Casimir bounds for spins 2 on a ring of 4 linked tetrahedra

All 16 sites have spin s = 2. H = Σ J Sᵢ·Sⱼ over 28 bonds:
J = 3 on 1–16, 4–5, 8–9, 12–13
J = 1 on 1–2, 1–3, 1–4, 2–3, 2–4, 3–4, 5–6, 5–7, 5–8, 6–7, 6–8, 7–8, 9–10, 9–11, 9–12, 10–11, 10–12, 11–12, 13–14, 13–15, 13–16, 14–15, 14–16, 15–16
Bound E₀, the lowest of its 1.5×10¹¹ energies, by splitting H into solvable pieces.

Bounds are rounded outwards (lower ones down, upper ones up). Gaps, the slack and its shares come from the printed numbers.

If H is a sum of pieces, E₀ is at least the sum of their lowest eigenvalues. S(A) sums the spins on the sites A, so S(A)² = Σ s(s+1) + 2Σ Sᵢ·Sⱼ. Two such spins of sizes a and b, coupled to c (written a ⊗ b → c), have S(A)·S(B) = [c(c+1) − a(a+1) − b(b+1)]/2. Images are under the 128 symmetries generated by (14 15), (10 11), (6 7), (2 3), (1 4)(5 16)(6 14)(7 15)(8 13)(9 12) and (1 5 9 13)(2 6 10 14)(3 7 11 15)(4 8 12 16).

Minimizing each bond, E₀ ≥ −24×2×(2 + 1) − 4×3×2×(2 + 1) = −216. That would need S₁·S(2,3,4,16) = −4×6 = −24, below its minimum −18.

A star is a site with some of its neighbours. A linear program shares the couplings among stars:
  0.5 S₁·S(2,3,4,16) ≥ −0.5×2×(8 + 1) = −9 [8 images]
  0.5 S₁·S(2,16) ≥ −0.5×2×(4 + 1) = −5 [16 images]
  S₂·S₃ ≥ −2×(2 + 1) = −6; likewise S₆·S₇, S₁₀·S₁₁ and S₁₄·S₁₅
Pairs in several pieces get their full J: 2×0.5 = 1 on 1–2, 1–4; 6×0.5 = 3 on 1–16 (and pairs equivalent by symmetry). So E₀ ≥ −8×9 − 16×5 − 4×6 = −176. No weights do better: ⟨Sᵢ·Sⱼ⟩ = −4 on 1–2, 1–4; −6 on 1–16, 2–3 (and images) obeys all such inequalities at this energy. But it makes S(1,2,3,4)² = 24 + 2×(−5×4 − 6) = −28, below its minimum 0.

Adding triangles and tetrahedra:
  0.5 S(1,2,3,4)² ≥ 0; likewise S(5,6,7,8)², S(9,10,11,12)² and S(13,14,15,16)²
  3 S₁·S₁₆ ≥ −3×2×(2 + 1) = −18; likewise S₄·S₅, S₈·S₉ and S₁₂·S₁₃
Subtract the squares' s(s+1) terms, 8×6 = 48. So E₀ ≥ −4×18 − 48 = −120. Bicliques such as S(1,2)·S(3,4) gain nothing.

S(A)², S(B)² and S(A)·S(B) commute, so mixed pieces are solvable too, bonded or not:
  0.66 S₁·S(2,3,4,16) + 0.135 S(2,3,4,16)² is least at 2 ⊗ 4 → 2: 0.66×(−10) + 0.135×20 = −3.9 [8 images]
  −0.27 S(1,16)·S(2,3,4) + 0.42 S(1,16)² + 0.02 S(2,3,4)² is least at 0 ⊗ 0 → 0: −0.27×0 + 0.42×0 + 0.02×0 = 0 [8 images]
  0.3 S(1,4)·S(2,3) + 0.11 S(1,4)² + 0.19 S(2,3)² is least at 4 ⊗ 3 → 1: 0.3×(−15) + 0.11×20 + 0.19×12 = −0.02 [4 images]
Pairs in several pieces get their full J: 0.66 + 0.3 + 0.27 + 0.04 − 0.27 = 1 on 1–2; 2×0.66 + 0.22 − 2×0.27 = 1 on 1–4; 0.27 − 0.27 = 0 on 1–5, 1–14; 2×0.84 + 2×0.66 = 3 on 1–16; 0.38 + 2×0.27 + 2×0.04 = 1 on 2–3 (and pairs equivalent by symmetry). Subtract the squares' s(s+1) terms, 13.92×6 = 83.52. So E₀ ≥ −8×3.9 − 4×0.02 − 83.52 = −114.8.

Any state's mean energy bounds E₀ from above. A collinear state with 2, 3, 5, 6, 9, 10, 13, 16 down frustrates 1–4, 2–3, 5–6, 7–8, 9–10, 11–12, 13–16, 14–15 and gives −4×12 − 16×4 + 8×4 = −80. In a coupled state Sᵢ acts as gᵢS(A) (projection theorem), with g = 1 at first. Joining A to B adds the energy K times the product S(A)·S(B), where K = Σ J gᵢgⱼ over the bonds between them:
  Align S(1,14) to 4: g = 1/2.
  Align S(12,15) to 4: g = 1/2.
  S₆ with S₇, 2 ⊗ 2 → 0: product (0 − 6 − 6)/2 = −6, K = 1, energy −6.
  S(1,14) with S₁₆, 4 ⊗ 2 → 2: product (6 − 20 − 6)/2 = −10, K = 3×(1/2) + 1×(1/2) = 2, energy −20; g scales by (20 − 10)/6 = 5/3 and −2/3.
  S₁₀ with S₁₁, 2 ⊗ 2 → 0: product (0 − 6 − 6)/2 = −6, K = 1, energy −6.
  S₂ with S₃, 2 ⊗ 2 → 0: product (0 − 6 − 6)/2 = −6, K = 1, energy −6.
  S(1,14,16) with S₅, 2 ⊗ 2 → 4: product (20 − 6 − 6)/2 = 4, K = 0, energy 0; g scales by 1/2 and 1/2.
  S(1,5,14,16) with S₄, 4 ⊗ 2 → 2: product (6 − 20 − 6)/2 = −10, K = 1×(5/12) + 3×(1/2) = 23/12, energy −115/6; g scales by (20 − 10)/6 = 5/3 and −2/3.
  S(1,4,5,14,16) with S₉, 2 ⊗ 2 → 4: product (20 − 6 − 6)/2 = 4, K = 0, energy 0; g scales by 1/2 and 1/2.
  S(12,15) with S₁₃, 4 ⊗ 2 → 2: product (6 − 20 − 6)/2 = −10, K = 3×(1/2) + 1×(1/2) = 2, energy −20; g scales by (20 − 10)/6 = 5/3 and −2/3.
  S(1,4,5,9,14,16) with S₈, 4 ⊗ 2 → 2: product (6 − 20 − 6)/2 = −10, K = 1×(5/12) + 3×(1/2) = 23/12, energy −115/6; g scales by (20 − 10)/6 = 5/3 and −2/3.
  S(1,4,5,8,9,14,16) with S(12,13,15), 2 ⊗ 2 → 0: product (0 − 6 − 6)/2 = −6, K = 1×(5/6)×(5/6) + 1×(−2/3)×(125/216) + 1×(125/216)×(5/6) + 1×(−2/3)×(−25/54) + 1×(−25/54)×(5/6) = 925/1296, energy −925/216.
So E₀ ≤ −3×6 − 2×20 − 2×115/6 − 925/216 < −100.61, with S = 0.

method | certified E₀ | relative gap to −104.43
28 bonds | ≥ −216.00 | 107%
+ 120 stars | ≥ −176.00 | 69%
+ 20 triangles and tetrahedra | ≥ −120.00 | 15%
+ 12 bicliques | ≥ −120.00 | 15%
20 pieces as above | ≥ −114.80 | 9.9%
best mixed pieces found on pairs, ≤ 6 connected sites, stars or bicliques (0.2 s) | ≥ −114.71 | 9.8%
SDP, ⟨O†O⟩ ≥ 0 for O linear in the spins (13 moments, <0.1 s) | ≥ −120.01 | 15%
SDP, O quadratic (399 moments, 0.7 s) | ≥ −104.86 | 0.41%
collinear | ≤ −80.00 | 23%
coupled | ≤ −100.61 | 3.7%
matrix-product state (80 multiplets kept, S = 0, 7 s) | ≤ −104.43 | 0

Uncertified ⟨Sᵢ·Sⱼ⟩, averaged over images, in the matrix-product state (coupled state in brackets): 0.00 (−0.34) on 1–2, −3.64 (−3.59) on 1–4, −5.49 (−5.00) on 1–16, −6.00 (−5.22) on 2–3. The last split's slack, −104.43 + 114.8 = 10.37, divides among its pieces by how far their means in that state (from unrounded correlations) exceed their minima:
piece | mean | minimum | share with images
−0.27 S(1,16)·S(2,3,4) + 0.42 S(1,16)² + 0.02 S(2,3,4)² | 0.69 | 0 | 53%
0.66 S₁·S(2,3,4,16) + 0.135 S(2,3,4,16)² | −3.565 | −3.9 | 26%
0.3 S(1,4)·S(2,3) + 0.11 S(1,4)² + 0.19 S(2,3)² | 0.52 | −0.02 | 21%